Euler–Rayleigh sums for a confined well in four dimensions

(a) A particle in four dimensions is kept in r < 1, with ψ = 0 at r = 1. It has H = p² − λv, with ħ = 1 and v = 1. Enclose the coupling λ₁ above which it has a negative level with angular momentum ℓ = 1. Also bound the next such coupling λ₂ with the same symmetry.
(b) As in (a), with ℓ = 2.
(c) As in (a), with ℓ = 3.

Bounds are rounded outwards (lower ones down, upper ones up). Gaps and percentages come from the rounded numbers as printed.

(a) Writing ψ = rYf(r), with Y a spherical harmonic, makes f a radial function in 6 dimensions, with ∇²f = f″ + 5f′/r and weight r⁵. The wall sets f(1) = 0. The regular solution of −∇²f = λvf is Σ(−λ)ᵏfₖ, with f₀ = 1, and each rⁿ in vfₖ puts rⁿ⁺²/((n + 2)(n + 6)) into fₖ₊₁. With cₖ = fₖ(1), Σ(−λ)ᵏcₖ is entire of order ½ and equals Π(1 − λ/λⱼ). Newton's identities give sₖ = Σλⱼ⁻ᵏ, and sₖ^(−1/k) < λ₁ < sₖ₋₁/sₖ.

Order 1:
  f₁ = r²/12
  c₁ = 1/12
  s₁ = c₁ = 1/12
so λ₁ ≥ 12.

Order 2:
  f₂ = r⁴/384
  c₂ = 1/384
  s₂ = c₁s₁ − 2c₂ = 1/144 − 1/192 = 1/576
so λ₁ ≥ 24 and λ₁ ≤ 48.

Order 3:
  f₃ = r⁶/23040
  c₃ = 1/23040
  s₃ = c₁s₂ − c₂s₁ + 3c₃ = 1/6912 − 1/4608 + 1/7680 = 1/17280
so λ₁ ≥ 25.85 and λ₁ ≤ 30.

Order 4:
  f₄ = r⁸/2211840
  c₄ = 1/2211840
  s₄ = c₁s₃ − c₂s₂ + c₃s₁ − 4c₄ = 1/207360 − 1/221184 + 1/276480 − 1/552960 = 7/3317760
so λ₁ ≥ 26.23 and λ₁ ≤ 27.43.

Order 5:
  f₅ = r¹⁰/309657600
  c₅ = 1/309657600
  s₅ = c₁s₄ − c₂s₃ + c₃s₂ − c₄s₁ + 5c₅ = 7/39813120 − 1/6635520 + 1/13271040 − 1/26542080 + 1/61931520 = 11/139345920
so λ₁ ≥ 26.335 and λ₁ ≤ 26.728.

So 26.335 ≤ λ₁ ≤ 26.728, a gap of 1.5% of λ₁ itself. Numerically (uncertified) λ₁ ≈ 26.3746. On the same scale the lower bounds 12.000, 24.000, 25.850, 26.230 and 26.335 miss it by 55%, 9.0%, 2.0%, 0.55% and 0.15%, and the upper bounds 48.000, 30.000, 27.430 and 26.728 by 82%, 14%, 4.0% and 1.3%.

Removing the first term from s₃, which works best, gives λ₂ ≥ (1/17280 − 1/26.728³)^(−1/3) ≥ 56.6, against about 70.8 (uncertified).

(b) Writing ψ = r²Yf(r), with Y a spherical harmonic, makes f a radial function in 8 dimensions, with ∇²f = f″ + 7f′/r and weight r⁷. The regular solution of −∇²f = λvf is Σ(−λ)ᵏfₖ, with f₀ = 1, and each rⁿ in vfₖ puts rⁿ⁺²/((n + 2)(n + 8)) into fₖ₊₁.

Order 1:
  f₁ = r²/16
  c₁ = 1/16
  s₁ = c₁ = 1/16
so λ₁ ≥ 16.

Order 2:
  f₂ = r⁴/640
  c₂ = 1/640
  s₂ = c₁s₁ − 2c₂ = 1/256 − 1/320 = 1/1280
so λ₁ ≥ 35.7 and λ₁ ≤ 80.

Order 3:
  f₃ = r⁶/46080
  c₃ = 1/46080
  s₃ = c₁s₂ − c₂s₁ + 3c₃ = 1/20480 − 1/10240 + 1/15360 = 1/61440
so λ₁ ≥ 39.4 and λ₁ ≤ 48.

Order 4:
  f₄ = r⁸/5160960
  c₄ = 1/5160960
  s₄ = c₁s₃ − c₂s₂ + c₃s₁ − 4c₄ = 1/983040 − 1/819200 + 1/737280 − 1/1290240 = 13/34406400
so λ₁ ≥ 40.33 and λ₁ ≤ 43.08.

Order 5:
  f₅ = r¹⁰/825753600
  c₅ = 1/825753600
  s₅ = c₁s₄ − c₂s₃ + c₃s₂ − c₄s₁ + 5c₅ = 13/550502400 − 1/39321600 + 1/58982400 − 1/82575360 + 1/165150720 = 1/110100480
so λ₁ ≥ 40.58 and λ₁ ≤ 41.6.

So 40.58 ≤ λ₁ ≤ 41.60, a gap of 2.5% of λ₁ itself. Numerically (uncertified) λ₁ ≈ 40.706. On the same scale the lower bounds 16.00, 35.70, 39.40, 40.33 and 40.58 miss it by 61%, 12%, 3.2%, 0.92% and 0.31%, and the upper bounds 80.00, 48.00, 43.08 and 41.60 by 97%, 18%, 5.8% and 2.2%.

Removing the first term from s₃, which works best, gives λ₂ ≥ (1/61440 − 1/41.6³)^(−1/3) ≥ 74.8, against about 95.3 (uncertified).

(c) Writing ψ = r³Yf(r), with Y a spherical harmonic, makes f a radial function in 10 dimensions, with ∇²f = f″ + 9f′/r and weight r⁹. The regular solution of −∇²f = λvf is Σ(−λ)ᵏfₖ, with f₀ = 1, and each rⁿ in vfₖ puts rⁿ⁺²/((n + 2)(n + 10)) into fₖ₊₁.

Order 1:
  f₁ = r²/20
  c₁ = 1/20
  s₁ = c₁ = 1/20
so λ₁ ≥ 20.

Order 2:
  f₂ = r⁴/960
  c₂ = 1/960
  s₂ = c₁s₁ − 2c₂ = 1/400 − 1/480 = 1/2400
so λ₁ ≥ 48.9 and λ₁ ≤ 120.

Order 3:
  f₃ = r⁶/80640
  c₃ = 1/80640
  s₃ = c₁s₂ − c₂s₁ + 3c₃ = 1/48000 − 1/19200 + 1/26880 = 1/168000
so λ₁ ≥ 55.1 and λ₁ ≤ 70.

Order 4:
  f₄ = r⁸/10321920
  c₄ = 1/10321920
  s₄ = c₁s₃ − c₂s₂ + c₃s₁ − 4c₄ = 1/3360000 − 1/2304000 + 1/1612800 − 1/2580480 = 31/322560000
so λ₁ ≥ 56.79 and λ₁ ≤ 61.94.

So 56.79 ≤ λ₁ ≤ 61.94, a gap of 8.9% of λ₁ itself. Numerically (uncertified) λ₁ ≈ 57.583. On the same scale the lower bounds 20.00, 48.90, 55.10 and 56.79 miss it by 65%, 15%, 4.3% and 1.4%, and the upper bounds 120.00, 70.00 and 61.94 by 108%, 22% and 7.6%.

Removing the first term from s₃, which works best, gives λ₂ ≥ (1/168000 − 1/61.94³)^(−1/3) ≥ 83, against about 122.4 (uncertified).